Bounds on the spread of a π₆ hole in heptazine

Heptazine, C₆H₃N₇, has the SMILES C1=NC2=NC=NC3=NC=NC(=N1)N23, whose order numbers its heavy atoms. It is held planar, with these (y, z) in Å and their images under y → −y: C1 (2.27, 1.31), N2 (2.37, −0.02), C3 (1.22, −0.70), N4 (1.20, −2.04), C5 (0, −2.62), N10 (−1.17, 2.06), C11 (0, 1.41), N13 (0, 0). Hydrogens lie on the outer bisectors, with C–H = 1.09 Å. Ĥ is the Coulomb Hamiltonian of 6 of its 14 valence π electrons (82 electrons in all are frozen) in 9 orbitals: π₅² π₆² π₇² of Hartree–Fock (RHF) in 6-31G, and the 6 virtual π combinations closest to the STO-3G space. Its rounded integrals define a finite-basis problem, not the continuum one. Energies are in eV, with totals counted from E(RHF) = −609.744 Eh. The Fock levels are π₅ −13.15 (21% each on N2 and N8), π₆ −13.14 (17% each on N10 and N12), π₇ −9.52, π₈ 1.39, π₉ 2.78, π₁₀ 2.78, π₁₁ 7.38 (18% each on C1 and C9), π₁₂ 7.39 (24% on C5) and π₁₃ 10.27 (11% each on C3 and C7). Percentages are uncertified weights of orbitals on atoms and, below, of vectors in excitations i → a of the RHF determinant (only the largest are listed).

ψ is the lowest of 1280 ¹A₁ states (in C₂v). An electron is suddenly removed from π₆. Bound the probability F(t) that the ion is left less than t above ψ, from k Lanczos steps on the normalized hole state. Their diagonal and off-diagonal elements a_k and b_k are fixed by its first 2k energy moments (ψ comes from an untimed, verified diagonalization). Bounds are rounded outwards. Widths are taken from the printed bounds; other table entries, intermediate steps and diagnostics use unrounded values.

The π₆ spin orbital has occupation 0.9866, and its hole spreads over 940 ²A₂ states with mean a₁ = 13.440, against Koopmans' 13.14. The variance, b₁² = 2.198², is 39% π₇² → π₁₀, 16% π₅ π₇ → π₈ and 11% π₆ π₇ → π₁₁. By Cantelli, F(9) ≤ 2.198²/(2.198² + 4.440²) ≈ 0.197 and F(21) ≥ 7.560²/(2.198² + 7.560²) ≈ 0.922.

With a₂ = 20.615 and b₂ = 5.072, the orthonormal polynomials at t = 15 are p₁ = 1.560/2.198 = 0.7097 and p₂ = (−5.615×0.7097 − 2.198)/5.072 = −1.2190. So a line at 15 can hold at most 1/(1 + 0.7097² + 1.2190²) ≈ 0.335. It does so when the Lanczos matrix is extended to 3×3 with the diagonal element 15 − 5.072×0.7097/(−1.2190) ≈ 18.0, which gives the rounded weights 0.6420 at 12.2, 0.3344 at 15 and 0.0236 at 24.8. By the Chebyshev–Markov–Stieltjes inequalities, its weight below t, without and with that line, encloses the true one: F(15) is in [0.641, 0.977]. No gap is needed.

The chain goes on with (a, b) = (26.6, 7.8), (38.2, 13.5), …, and 32 steps take 12 ms. The table bounds F(t), and its last row the most that any cell of a fine partition of the energy axis can hold:
t | k = 1 | k = 2 | k = 4 | k = 8 | k = 16 | k = 32
9 | [0, 0.197] | [0, 0.045] | [0, 0.004] | [0, 0.001] | [0, 0.001] | [0, 0.001]
11 | [0, 0.448] | [0, 0.200] | [0, 0.033] | [0, 0.001] | [0, 0.001] | [0, 0.001]
12 | [0, 0.700] | [0, 0.529] | [0, 0.240] | [0, 0.014] | [0, 0.001] | [0, 0.001]
13 | [0, 0.962] | [0.004, 0.951] | [0.243, 0.891] | [0.773, 0.842] | [0.831, 0.835] | [0.833, 0.834]
14 | [0.060, 1] | [0.363, 0.970] | [0.705, 0.906] | [0.825, 0.847] | [0.833, 0.835] | [0.833, 0.834]
15 | [0.334, 1] | [0.641, 0.977] | [0.789, 0.924] | [0.830, 0.861] | [0.833, 0.839] | [0.833, 0.834]
17 | [0.723, 1] | [0.825, 0.989] | [0.840, 0.979] | [0.849, 0.973] | [0.892, 0.954] | [0.912, 0.913]
21 | [0.922, 1] | [0.922, 1] | [0.956, 0.997] | [0.965, 0.995] | [0.974, 0.991] | [0.980, 0.987]
any one line | ≤ 1 | ≤ 0.95 | ≤ 0.88 | ≤ 0.84 | ≤ 0.84 | ≤ 0.84

Diagonalization (uncertified) finds the main lines 0.83 at 12.58 (80% π₆ hole), 0.079 at 16.10 (56% π₇² → π₁₀), 0.044 at 17.40 (63% π₅ π₇ → π₈) and 0.019 at 18.71 (36% π₇² → π₁₁). By k = 32, at least 16% of the π₆ hole is provably outside its strongest line.

For each hole, the same bounds on F at a window's two ends bound the weight in it:
hole | occupation | a₁ | b₁ | k | heaviest Ritz line | window | weight in it
π₅ | 0.987 | 13.45 | 2.19 | 32 | 0.834 at 12.59 | 11 to 15 | [0.834, 0.835]
π₆ | 0.987 | 13.44 | 2.20 | 32 | 0.834 at 12.58 | 11 to 15 | [0.833, 0.834]
π₇ | 0.975 | 10.02 | 3.09 | 32 | 0.940 at 9.25 | 7 to 11 | [0.940, 0.941]